Bounds on the spin states of a ligand-bridged chain of ions of spin 1, 1/2 and 1, with a hole

The cluster has seven orbitals and eight electrons, with model parameters in eV:
- ions A and C: orbitals d₁ and d₂ at ε = −6.4; U = 5, J = 0.8
- ligands L and M: orbital p at ε = 0; no interaction
- ion B: orbital d₁ at ε = −3; U = 5
Each atom has Σ εᵢnᵢ + U Σ nᵢ↑nᵢ↓, plus Kanamori's (U − 5J/2)nᵢnⱼ − 2J Sᵢ·Sⱼ + J(c†ᵢ↑c†ᵢ↓cⱼ↓cⱼ↑ + h.c.) for each pair of its orbitals. The hopping −t Σσ (c†ᵢσ cⱼσ + h.c.) has t = 1.5 for A(d₁)–L(p), B(d₁)–L(p), B(d₁)–M(p) and C(d₁)–M(p).

E(S) is this finite model's lowest energy with total spin S, measured from −23.4 eV, the rounded minimum without hopping. Which spin is lowest, and how much of the Hilbert space does a proof need?

Bounds are rounded outwards (lower ones down, upper ones up, after a tiny safety margin that can shift even round values). Differences and percentages come from the printed numbers.

Write n(s) for an atom with n electrons and spin s. The atomic multiplets used below are
- A and C: 1(1/2) at −6.4; 2(1) at −10.2; 2(0) at −8.6; 3(1/2) at −8.2
- L and M: 0 for any filling
- B: 0(0) at 0; 1(1/2) at −3; 2(0) at −1

Sort the states of spin S into classes by the multiplet on each atom, merging classes that differ by a symmetry of the bond pattern. If a state's parts have lengths xₖ, then ⟨H⟩ ≥ Σ fₖxₖ² − 2Σ τₖₗxₖxₗ, where fₖ is class k's atomic energy and τₖₗ, for l < k, is the norm of the hopping between two classes. So this comparison matrix's lowest eigenvalue bounds E(S) from below. H also conserves the parity of the electron count in each of {A(d₁), L(p), B(d₁), M(p), C(d₁)}, A(d₂) and C(d₂), so each parity sector can have its own matrix, and E(S) is at least the least of their bounds. Numerically a lowest state lies in (even, odd, odd) for S = 0 and 3. There the matrix has 42 classes for S = 0 and three classes for S = 3, of which the table lists the main ones.

class | A L B M C | f | τ to earlier rows, S = 0 | τ to earlier rows, S = 3 | x² at the bound, S = 0 | true weight
1 | 2(1) 2(0) 1(1/2) 1(1/2) 2(1) | 0 | – | – | 0.284 | 0.315
2 | 2(1) 1(1/2) 1(1/2) 2(0) 2(0) | 1.6 | – | no such state | 0.019 | 0.004
3 | 2(1) 1(1/2) 2(0) 1(1/2) 2(1) | 2 | 2.12 to 1 | 2.12 to 1 | 0.074 | 0.096
4 | 2(1) 2(0) 2(0) 0(0) 2(1) | 2 | 2.12 to 1 | no such state | 0.033 | 0.033
5 | 3(1/2) 0(0) 1(1/2) 2(0) 2(1) | 2 | 1.84 to 1 | no such state | 0.071 | 0.079
6 | 3(1/2) 1(1/2) 1(1/2) 1(1/2) 2(1) | 2 | 1.50 to 1, 1.50 to 2 | 1.50 to 1 | 0.155 | 0.130
7 | 2(1) 2(0) 0(0) 2(0) 2(1) | 3 | 3.00 to 1 | no such state | 0.052 | 0.050
8 | 2(1) 2(0) 1(1/2) 2(0) 1(1/2) | 3.8 | 1.84 to 1 | no such state | 0.026 | 0.028
9 | 3(1/2) 0(0) 2(0) 1(1/2) 2(1) | 4 | 2.60 to 3, 1.50 to 5, 2.12 to 6 | no such state | 0.067 | 0.076
10 | 3(1/2) 1(1/2) 1(1/2) 0(0) 3(1/2) | 4 | 1.50 to 5, 1.84 to 6 | no such state | 0.042 | 0.037
11 | 3(1/2) 1(1/2) 2(0) 0(0) 2(1) | 4 | 1.50 to 4, 2.12 to 6 | no such state | 0.016 | 0.012
12 | 3(1/2) 1(1/2) 0(0) 2(0) 2(1) | 5 | 1.50 to 5, 2.12 to 6, 2.12 to 7 | no such state | 0.031 | 0.026
13 | 2(1) 1(1/2) 2(0) 2(0) 1(1/2) | 5.8 | 2.60 to 3, 1.50 to 8 | no such state | 0.012 | 0.016
14 | 3(1/2) 1(1/2) 1(1/2) 2(0) 1(1/2) | 5.8 | 1.84 to 6, 1.50 to 8 | no such state | 0.016 | 0.013
the rest | … | … | … | … | 0.102 | 0.085

With their entries unrounded, the whole matrices' lowest eigenvalues are at least −5.671 and −1.784. Next, keep all states below a cut in f. Alone they give an upper bound. Keeping their coupling to the rest, whose own block is replaced by floors from its comparison matrix, gives a lower bound. For S = 0 the cuts keep 4, 36, 223 and 395 of 490 states. The last row is a verified diagonalization, and the others took 2.3 s in all.

method | E(0) | E(1) | E(2) | E(3)
classes by charge alone | ≥ −6.434 | ≥ −6.385 | ≥ −5.737 | ≥ −1.784
classes by multiplet | ≥ −6.030 | ≥ −6.235 | ≥ −5.406 | ≥ −1.784
classes by multiplet and parity | ≥ −5.671 | ≥ −5.798 | ≥ −5.233 | ≥ −1.784
cut at 1 eV | [−5.671, 0.001] | [−5.798, 0.001] | [−5.233, 0.001] | [−1.784, 0.001]
cut at 3 eV | [−5.671, −2.760] | [−5.798, −2.750] | [−4.995, −2.724] | [−1.784, −1.783]
cut at 6 eV | [−5.051, −4.757] | [−4.990, −4.706] | [−4.577, −4.530] | [−1.784, −1.783]
cut at 10 eV | [−5.045, −5.044] | [−4.985, −4.984] | [−4.577, −4.576] | [−1.784, −1.783]
all states | [−5.0442, −5.0441] | [−4.9848, −4.9847] | [−4.5768, −4.5767] | [−1.7839, −1.7838]

For S = 0 the multiplet bound in the sector shown misses the last row's upper end by 0.6269 eV, or 12% of |E(0)|, which measures the gain from hopping. Making the true state's couplings between classes all negative changes nothing, so the slack comes from its parts not attaining the norms and floors. The ground state is a singlet, and the triplet is 59.3 to 59.5 meV higher. Given its upper bound, the rows down to the cut at 6 eV already exclude the other spins shown. Comparing the bounds by multiplet and parity with each other would wrongly favour S = 1.

With every hopping scaled, the bound by multiplet and parity and a numerical eigenvector give these brackets.

factor | E(0) | E(1) | E(2) | E(3) | width/|E(0)|
0.25 | [−0.616, −0.538] | [−0.617, −0.535] | [−0.608, −0.528] | [−0.19243, −0.19242] | 14%
0.5 | [−2.003, −1.756] | [−2.024, −1.736] | [−1.930, −1.680] | [−0.63936, −0.63935] | 14%
1.5 | [−9.774, −8.795] | [−10.002, −8.737] | [−8.796, −7.728] | [−3.02337, −3.02336] | 11%
2 | [−14.023, −12.714] | [−14.400, −12.667] | [−12.439, −10.967] | [−4.29151, −4.29150] | 10%